Boundary terms in a cluster bound for the t–J model on a chain with four-rings and four sites per cell at n = 1/4

Spin-½ electrons move on an infinite one-dimensional lattice with sites A, B, C and D in each cell, and the operators c are projected so that no site is doubly occupied. Each cell's bonds, with the far end's cell offset in brackets, are of five types:
  α: A–C
  β: A–D
  γ: B–C
  δ: A–A(1)
  ζ: D–D(1)
Coordination numbers are 4 for A, 1 for B, 2 for C, and 3 for D.

  H = Σ_bonds [−t T_ij + J(S_i·S_j − (1/4) n_i n_j)],

with T_ij = Σ_σ (c†_iσ c_jσ + h.c.), n_i = n_i↑ + n_i↓ and S_i the spin at i. Here t = 1 and J = 1. There are n = 1/4 electrons per site, or 1 per cell, and e is the ground-state energy per site.

Take the clusters I = A0 B0 C0 D0 A1 and II = A0 D0 A1 D1 D2, with sites numbered 1 to 5 in that order. Sites are named by position, so B1 is site B of cell 1. Which equalities between the means of equivalent operators raise their lower bound on e most, starting from equal weights?

Bounds are rounded outwards (lower ones down, upper ones up). Gaps and percentages come from the printed numbers.

Averaging a ground state over the lattice's symmetries keeps its energy and gives equivalent terms equal means. So if a cluster operator h has the same total coefficient, for each type of term, as one cell of H − μ Σ n_i, then 4e − μ = ⟨h⟩, which is at least the lowest level λ of h over all sectors of particle number and Sᶻ. Each bound has its own best μ, and a cluster's means refer to a mixture of the lowest states of h with the right density. Cluster I has the bonds α 13, β 14, γ 23, δ 15. Cluster II has the bonds β 12 34, δ 13, ζ 24 45. Equal weights on all their symmetric copies give
  h on I = −(T_13 + T_23) − (1/3) T_14 − 0.5 T_15 + (S_1·S_3 + S_2·S_3) − 0.25(n_1 n_3 + n_2 n_3) + (1/3) S_1·S_4 − (1/12) n_1 n_4 + 0.5 S_1·S_5 − 0.125 n_1 n_5 − μ[0.25(n_1 + n_4 + n_5) + (n_2 + n_3)],
  h on II = −(1/3)(T_12 + T_34) − 0.5(T_13 + T_24 + T_45) + (1/3)(S_1·S_2 + S_3·S_4) − (1/12)(n_1 n_2 + n_3 n_4) + 0.5(S_1·S_3 + S_2·S_4 + S_4·S_5) − 0.125(n_1 n_3 + n_2 n_4 + n_4 n_5) − μ[0.25(n_1 + n_2 + n_3 + n_4 + n_5)],
and, adding the two λ, e ≥ −0.7354 at μ ≈ −1.48. The largest sector has 30 states. Some of the means that should agree are (uncertified)
  T_14 in I 0.396, T_12 in II 0.601, T_34 in II 0.557;
  S_1·S_4 in I −0.017, S_1·S_2 in II −0.076, S_3·S_4 in II −0.133;
  n_1 n_4 in I 0.023, n_1 n_2 in II 0.102, n_3 n_4 in II 0.177;
  T_15 in I 0.557, T_13 in II 0.735;
  n_1 n_5 in I 0.043, n_1 n_3 in II 0.060;
  n_1 in I 0.557, n_5 in I 0.201, n_1 in II 0.428, n_3 in II 0.430;
  n_4 in I 0.101, n_2 in II 0.400, n_4 in II 0.525, n_5 in II 0.218;
  T_24 in II 0.663, T_45 in II 0.604;
  S_2·S_4 in II −0.091, S_4·S_5 in II −0.024;
  n_2 n_4 in II 0.121, n_4 n_5 in II 0.033.

Upper bounds come from trial states. Uncorrelated sites, filled at random, have energy −5/256. A Fermi sea with one fixed spin direction on each site (a net spin of 0.12 per site) gives e ≤ −0.4909. Matrix-product states of bond dimension 16, 40 and 100 give e ≤ −0.5660, −0.5716 and −0.5727. A gap is the distance from a lower bound to −0.5727, relative to the energy −5/256 + 0.5727 ≈ 0.5532 gained over the uncorrelated sites.

If operators F and G are equivalent in the lattice, a multiple of F − G may be added to h, and the best one forces ⟨F⟩ = ⟨G⟩. We write S_ij = ½ c†_i σ c_j + h.c. (σ being the Pauli matrices). For the five types of operator whose means disagree most, among simple ones on up to three orbitals, imposing just the most violated relation gives
  n_4 in II − n_4 in I, with mean 0.424: e ≥ −0.7173;
  n_1 in I − n_5 in I, with mean 0.356: e ≥ −0.7217;
  n_4 T_13 in II − n_4 T_15 in I, with mean 0.339: e ≥ −0.7193;
  T_23 in II − T_45 in I, with mean 0.302: e ≥ −0.7269;
  S_4·S_15 in I − S_4·S_13 in II, with mean 0.255: e ≥ −0.7193.
Each step below makes such trials and keeps the best, reoptimizing all coefficients. An arrow is a translation, and ~ another symmetry.
step | F | G | their sites | ⟨F⟩, ⟨G⟩ before | both after | lower bound | its rise as a share of the starting gap
1 | n_4 in II | n_4 in I | D1 → D0 | 0.525, 0.101 | 0.431 | −0.7173 | 11%
2 | n_1 in I | n_5 in I | A0 → A1 | 0.586, 0.223 | 0.484 | −0.7035 | 8.5%
3 | n_4 T_12 in II | n_5 T_34 in II | D1 A0 D0 → D2 A1 D1 | 0.247, 0.088 | 0.173 | −0.6989 | 2.8%
4 | n_1 T_45 in I | n_1 T_23 in II | A0 D0 A1 → A0 D0 A1 | 0.279, 0.181 | 0.225 | −0.6976 | 0.8%
5 | n_4 in II | n_5 in II | D1 → D2 | 0.382, 0.305 | 0.354 | −0.6964 | 0.7%
6 | T_13 in II | T_15 in I | A0 A1 → A0 A1 | 0.731, 0.681 | 0.708 | −0.6961 | 0.2%
7 | T_35 in II | T_45 in I | A1 D2 ~ D0 A1 | 0.568, 0.514 | 0.549 | −0.6954 | 0.4%
8 | T_23 in II | T_14 in II | D0 A1 ~ A0 D1 | 0.574, 0.541 | 0.555 | −0.6950 | 0.2%
9 | n_1 T_24 in II | n_3 T_45 in II | A0 D0 D1 → A1 D1 D2 | 0.255, 0.219 | 0.236 | −0.6946 | 0.2%
10 | T_34 in II | T_14 in I | A1 D1 → A0 D0 | 0.576, 0.534 | 0.563 | −0.6942 | 0.2%
11 | n_1 in I | n_3 in II | A0 → A1 | 0.450, 0.442 | 0.448 | −0.6940 | 0.1%
12 | T_45 in I | T_14 in II | D0 A1 ~ A0 D1 | 0.571, 0.560 | 0.561 | −0.6939 | 0.1%

Steps 3, 4, 7, 8, 9 and 12 bring in operators that h did not contain. Rounded to three decimals, the final certificate, at μ = −1.822, adds to h
  0.206(n_4 in II − n_4 in I) + 0.202(n_1 in I − n_5 in I) + 0.105(n_4 T_12 in II − n_5 T_34 in II) + 0.051(n_1 T_45 in I − n_1 T_23 in II) + 0.222(n_4 in II − n_5 in II) + 0.253(T_13 in II − T_15 in I) + 0.178(T_35 in II − T_45 in I) + 0.144(T_23 in II − T_14 in II) − 0.063(n_1 T_24 in II − n_3 T_45 in II) + 0.137(T_34 in II − T_14 in I) + 0.191(n_1 in I − n_3 in II) + 0.057(T_45 in I − T_14 in II).
With 0, 1, 2, … electrons the lowest levels are about 0.00, −0.643, −0.643, −0.07, 1.01, 2.95 on I; 0.00, −0.276, −0.311, −0.311, 0.002, 0.78 on II. The proved minima give e ≥ [−0.6432 − 0.3109 − 1.822]/4 ≥ −0.6941. A separate certificate, not shown, has less rounded coefficients, and its own minima over all particle numbers give −0.6939.

Optimizing the weights of H's terms imposes 18 relations and gives −0.6938. Whole families add to that:
family | more relations | lower bound | share of that gap closed
+ n_i n_j | 3 | −0.6924 | 1.2%
+ n_k T_ij | 14 | −0.6925 | 1.1%
+ S_k·S_ij | 14 | −0.6926 | 1.0%
+ S_i·S_j | 3 | −0.6927 | 0.9%
+ T_ij | 3 | −0.6927 | 0.9%
+ the families on up to two orbitals together | 9 | −0.6923 | 1.2%
+ the families on up to three orbitals together | 55 | −0.6919 | 1.6%
The single families' largest mismatches at the optimized weights are n_1 n_4 in II 0.135 against n_2 n_3 in II 0.121; n_1 T_34 in II 0.229 against n_3 T_12 in II 0.214; S_3·S_12 in II −0.161 against S_1·S_34 in II −0.172; S_2·S_3 in II −0.091 against S_1·S_4 in II −0.102; T_23 in II 0.561 against T_14 in II 0.529.
The families n_k n_i n_j and n_k S_i·S_j, with 18 relations in all, gain next to nothing alone and have no row. The last row took 0.6 s from a warm start, and the twelve chosen relations reach 95% of its gain over their starting point.

The gap 0.1192 of the best bound splits among the terms of H by the difference of their uncertified means:
term | coefficient per site | mean in the bound | in the best trial state | part of the gap
T_ij on α bonds | −0.25 | 0.4503 | 0.4632 | −0.003
T_ij on β bonds | −0.25 | 0.5569 | 0.5474 | 0.002
S_i·S_j on β bonds | 0.25 | −0.0882 | −0.0643 | 0.006
T_ij on γ bonds | −0.25 | 0.1437 | 0.2101 | −0.017
T_ij on δ bonds | −0.25 | 0.7096 | 0.4205 | 0.072
S_i·S_j on δ bonds | 0.25 | −0.0683 | −0.0413 | 0.007
n_i n_j on δ bonds | −0.0625 | 0.0910 | 0.1457 | −0.003
T_ij on ζ bonds | −0.25 | 0.6051 | 0.4188 | 0.047
S_i·S_j on ζ bonds | 0.25 | −0.0489 | −0.0196 | 0.007
Six smaller terms, not listed, make up 0.001.

Result: −0.6919 ≤ e ≤ −0.5727, a gap of 22%. The lower bound comes from adding the families on up to three orbitals together, by a separate certificate that is not shown. The best mean-field energy found, −0.4909, is too high by 0.0818 to 0.2010.